Testing the harmonic approximation for a quartic single well

A particle on the line has H = −d²/dx² + V with V = 9x⁴ − x²/2 + 4x (ħ²/2m = 1). E₀ is its lowest energy. Let C be the estimate of E₀ from the harmonic approximation at the minimum of V. Prove or refute the claim E₀ ≥ C.

Bounds are rounded outwards (lower ones down, upper ones up), and in the proof C is rounded towards E₀. Gaps and percentages come from the rounded numbers as printed.

V has its least value −25/16 at x = −1/2, where its second derivative in x is 26. So C = −25/16 + √13 > 2.04.

Take ψ = φ = e^(−3(x + 1/4)²/2), so that ψ′/φ = −3x − 3/4. Averaging over the normalized φ², x is Gaussian with mean −1/4 and variance 1/6, so ⟨x⟩ = −1/4, ⟨x²⟩ = 11/48 and ⟨x⁴⟩ = 115/768. Then
  kinetic = ⟨9x² + 9x/2 + 9/16⟩ = 33/16 − 9/8 + 9/16 = 3/2
  potential = ⟨9x⁴ − x²/2 + 4x⟩ = 345/256 − 11/96 − 1 = 179/768
and E₀ ≤ 3/2 + 179/768 = 1331/768 < 1.74. That is less than C, so the claim is false.

A valid lower bound. For real W(x), integrating ‖ψ′ + Wψ‖² by parts gives H = A†A + U, with A = d/dx + W and U = V + W′ − W². As A†A ≥ 0, E₀ ≥ inf U, and a number lies under U if the difference can be written with no negative term. With W = kx² + bx + a, U = (9 − k²)x⁴ − 2bkx³ − (2ak + b² + 1/2)x² + (−2ab + 2k + 4)x + b − a², and inf U is largest near a = 0.633, b = 1.80 and k = −1.33. For W = −7x²/4 + 3x/2 + 1/2,
  W′ = 3/2 − 7x/2 and W² = 49x⁴/16 − 21x³/4 + x²/2 + 3x/2 + 1/4
  U = 95x⁴/16 + 21x³/4 − x² − x + 5/4
  U − 1 = 95x⁴/16 + 21x³/4 − x² − x + 1/4 = (95/16)(x² + 42x/95 − 1/5)² + (1/20)(x + 1/2)² + 25x²/152 ≥ 0
so E₀ ≥ 1.

So 1.00 ≤ E₀ ≤ 1.74, a gap of 23% of the zero-point energy (3.18). Numerically (uncertified) E₀ ≈ 1.622. On the same scale the lower bound misses it by 20%, and the upper by 3.7%. C ≈ 2.043 lies above the numerical E₀ by 13% of that scale.